Ground-state bootstrap of a double well coupled to three harmonic modes

On the whole of ℝ⁴, with ħ = 1, H = ½(p_x² + p_y² + p_z² + p_w²) + V and
  V = 0.25(x² − 2)² + 2y² + 3x²y² + (z − y)² + 0.5(w − x²/4)².
Bound the ground energy E₀ on both sides.

Bounds, including derived ones, are rounded outwards (lower ones down, upper ones up). Widths and growth factors come from the printed numbers, and keep two significant digits.

Expanded, V = 0.28125x⁴ + 3x²y² − 0.25x²w − x² + 3y² − 2yz + z² + 0.5w² + 1. The ground state is invariant under x → −x and (y, z) → (−y, −z). The partial derivatives of V are
  V_x = 1.125x³ + 6xy² − 0.5xw − 2x
  V_y = 6x²y + 6y − 2z
  V_z = −2y + 2z
  V_w = −0.25x² + w
Stationarity, ⟨[H, O]⟩ = 0, gives
  O = xp_x: ⟨p_x²⟩ = 1.125⟨x⁴⟩ + 6⟨x²y²⟩ − 0.5⟨x²w⟩ − 2⟨x²⟩
  O = yp_y: ⟨p_y²⟩ = 6⟨x²y²⟩ + 6⟨y²⟩ − 2⟨yz⟩
  O = zp_z: ⟨p_z²⟩ = −2⟨yz⟩ + 2⟨z²⟩
  O = wp_w: ⟨p_w²⟩ = −0.25⟨x²w⟩ + ⟨w²⟩
  O = p_w: −0.25⟨x²⟩ + ⟨w⟩ = 0
  O = yp_z − zp_y: −6⟨x²yz⟩ − 2⟨y²⟩ − 4⟨yz⟩ + 2⟨z²⟩ = 0
So E₀ = ⟨ε⟩, with ε = 0.84375x⁴ + 9x²y² − 0.625x²w − 2x² + 6y² − 4yz + 2z² + w² + 1.

Every state has ⟨O†O⟩ ≥ 0, and the ground state also has ⟨O†[H, O]⟩ ≥ 0, as O cannot lower its energy. For O = ∂_x + W, with a polynomial W, these are ⟨P⟩ ≥ 0 and ⟨N⟩ ≥ 0, where
  P = xV_x + W² − W_x, N = ½V_xx − 2WV_x + 0.5|∇W|², and likewise in the other variables.

From below:
  O = ∂_x + 0.2x: P₁ = 1.125x⁴ + 6x²y² − 0.5x²w − 1.96x² − 0.2
  O = ∂_y + 2.3y − 0.5z: P₂ = 6x²y² + 11.29y² − 4.3yz + 0.25z² − 2.3
  O = ∂_z − 0.5y + 1.2z: P₃ = 0.25y² − 3.2yz + 3.44z² − 1.2
  O = ∂_w + 0.9w − 0.2x²: P₄ = 0.04x⁴ − 0.61x²w + 1.81w² − 0.9
  ε − 0.5P₁ − 0.5P₂ − 0.5P₃ − 0.5P₄ = 0.26125x⁴ + 3x²y² − 0.07x²w − 1.02x² + 0.23y² − 0.25yz + 0.155z² + 0.095w² + 3.3
This equals 2.2 + 3x²y² + Σ vᵀGv, where the positive pivots of G's Gaussian elimination show that it is a sum of squares:
  v = (w, x², 1), G = [0.095, −0.035, 0; −0.035, 0.26125, −0.51; 0, −0.51, 1.1], pivots ≈ 0.095, 0.25, 0.053
  v = (z, y), G = [0.155, −0.125; −0.125, 0.23], pivots ≈ 0.16, 0.13
Hence E₀ ≥ 2.2.

Give weight 1 to x and y and weight 2 to z, w and each momentum. Both conditions, for all O up to a total weight, and stationarity, for products of two such O, form a semidefinite program in the moments. Its least and greatest ⟨H⟩ bound E₀, and its duals are checked exactly. The width between the bounds is relative to the zero-point energy, E₀ − min V ≈ 3.53.

constraints | free moments | lower | upper | width | seconds
⟨V⟩ with position moments only | 11 | 0 | none | — | 0.06
weight 2, without ⟨O†[H, O]⟩ ≥ 0 | 10 | 2.40 | none | — | 0.08
weight 2 (12 operators) | 10 | 2.40 | 4.38 | 0.56 | 0.1
weight 3 (28 operators) | 34 | 3.513 | 3.69 | 0.050 | 0.3
weight 4 (72 operators) | 83 | 3.528977 | 3.5307 | 4.9×10⁻⁴ | 3
weight 5 (144 operators) | 219 | 3.5290242 | 3.5290270 | 7.9×10⁻⁷ | 42

Trial states give E₀ ≤ 3.622 (Hartree product) and E₀ ≤ 3.5290258 (20 oscillator states a variable). The bootstrap's upper bound passes the first at weight 4.

With constraints left out at weight 4, each bound's distance from the opposite end of the best interval, [3.5290242, 3.5290258], grows by the factor in brackets:

restriction | lower | upper
no O above weight 2 mixes three variables | 3.528944 (×1.7) | 3.5321 (×1.8)
⟨O†O⟩ only without momenta | 3.36 (×3500) | 3.563 (×20)
⟨O†[H, O]⟩ ≥ 0 only to weight 3, stationarity kept | 3.5193 (×200) | 3.68 (×90)
⟨O†O⟩ only to weight 3 | 3.5274 (×33) | 3.551 (×13)
no O of weight 4 acts on w | 3.52881 (×4.4) | 3.542 (×7.7)

The same constraints bound other means. The further columns are uncertified.

mean of | certified at weight 4 | a loose optimum at weight 2, without ⟨O†[H, O]⟩ ≥ 0 | Hartree product state
w | [0.17110, 0.17175] | 0.51 | 0.16
x² | [0.6844, 0.6870] | 2.06 | 0.66
y² | [0.17728, 0.17758] | 0.23 | 0.16
z² | [0.39602, 0.39619] | 0.42 | 0.35
w² | [0.53911, 0.53936] | 0.76 | 0.53
x²y² | [0.09879, 0.09924] | 0 within 10⁻⁴ | 0.10
z²w² | [0.21311, 0.21323] | not fixed | 0.19
y²w² | [0.09445, 0.09460] | not fixed | 0.084
x⁴ | [1.1495, 1.1554] | 4.24 | 1.04

The covariance of x² and y² is in [−0.0233, −0.0220], so they are anticorrelated. O = x + 0.11xw − 0.07x³ − 0.08xy² has zero mean, ⟨O[H, O]⟩ ≤ 0.3926 and ⟨O²⟩ ≥ 0.5607, so E₁ − E₀ ≤ 0.701 (diagonalization gives 0.696). The variance of z is at least 0.396, so the dipole sum rule makes its polarizability at least 4 × 0.396² ≥ 0.627.